Shooting with a truncated series for a linear potential in five dimensions

(a) A particle in five dimensions has H = −∇² + V with V = r/2 (ħ²/2m = 1). E₀ is its lowest energy with angular momentum ℓ = 2. Enclose E₀ with a few terms of a Taylor series.
(b) As in (a), with ℓ = 3.

Bounds are rounded outwards (lower ones down, upper ones up). Gaps and percentages come from the rounded numbers as printed.

(a) Writing ψ = r²Yf(r), with Y a spherical harmonic, makes f a radial function in 9 dimensions, with ∇²f = f″ + 8f′/r and weight r⁸.

Solve (H − E)Pφ = 0 by a series P = Σcₙrⁿ with c₀ = 1, and cut it off, leaving (H − E)Pφ = Rφ. If P > 0 and R ≥ 0, Barta's inequality gives E₀ ≥ E. If R ≤ 0 up to a first zero of P, then Pφ cut off there is a trial state, and E₀ ≤ E.

With E = 8/3 and φ = e^(−r), n(n + 7)cₙ = (2n + 6)cₙ₋₁ − (11/3)cₙ₋₂ + (1/2)cₙ₋₃. So c₁ = 8/8 = 1 and c₂ = (10 − 11/3)/18 = 19/54. Stopping there,
  P = 19r²/54 + r + 1 > 0
  R = 19r³/108 − 64r²/81 + 19r/18 = (19/108)r(r − 128/57)² + 1555r/9234 ≥ 0
so E₀ ≥ 8/3 > 2.66.

With E = 4 and φ = e^(−r), n(n + 7)cₙ = (2n + 6)cₙ₋₁ − 5cₙ₋₂ + (1/2)cₙ₋₃. So c₁ = 8/8 = 1, c₂ = (10 − 5)/18 = 5/18 and c₃ = (10/3 − 5 + 1/2)/30 = −7/180. Stopping there,
  P(13) = 1 + 13 + 845/18 − 15379/180 < 0
  −R = 7r⁴/360 − r³/3 + 43r²/30 = (7/360)r²(r − 60/7)² + r²/210 ≥ 0 up to r = 13
so E₀ ≤ 4.

So 2.66 ≤ E₀ ≤ 4.00, a gap of 42% of the height above the bottom of the well. Numerically (uncertified) E₀ ≈ 3.182. On the same scale the lower bound misses it by 16%, and the upper by 26%.

(b) Writing ψ = r³Yf(r), with Y a spherical harmonic, makes f a radial function in 11 dimensions, with ∇²f = f″ + 10f′/r and weight r¹⁰.

With E = 7/2 and φ = e^(−3r/2), n(n + 9)cₙ = (3n + 12)cₙ₋₁ − (23/4)cₙ₋₂ + (1/2)cₙ₋₃. So c₁ = 15/10 = 3/2 and c₂ = (27 − 23/4)/22 = 85/88. Stopping there,
  P = 85r²/88 + 3r/2 + 1 > 0
  R = 85r³/176 − 1691r²/352 + 535r/44 = (85/176)r(r − 5)² + 9r²/352 + 15r/176 ≥ 0
so E₀ ≥ 7/2 = 3.5.

With E = 5 and φ = e^(−r), n(n + 9)cₙ = (2n + 8)cₙ₋₁ − 6cₙ₋₂ + (1/2)cₙ₋₃. So c₁ = 10/10 = 1, c₂ = (12 − 6)/22 = 3/11 and c₃ = (42/11 − 6 + 1/2)/36 = −37/792. Stopping there,
  P(11) = 1 + 11 + 33 − 4477/72 < 0
  −R = 37r⁴/1584 − 5r³/12 + 373r²/198 = (37/1584)r²(r − 330/37)² + 377r²/14652 ≥ 0 up to r = 11
so E₀ ≤ 5.

So 3.50 ≤ E₀ ≤ 5.00, a gap of 41% of the height above the bottom of the well. Numerically (uncertified) E₀ ≈ 3.650. On the same scale the lower bound misses it by 4.1%, and the upper by 37%.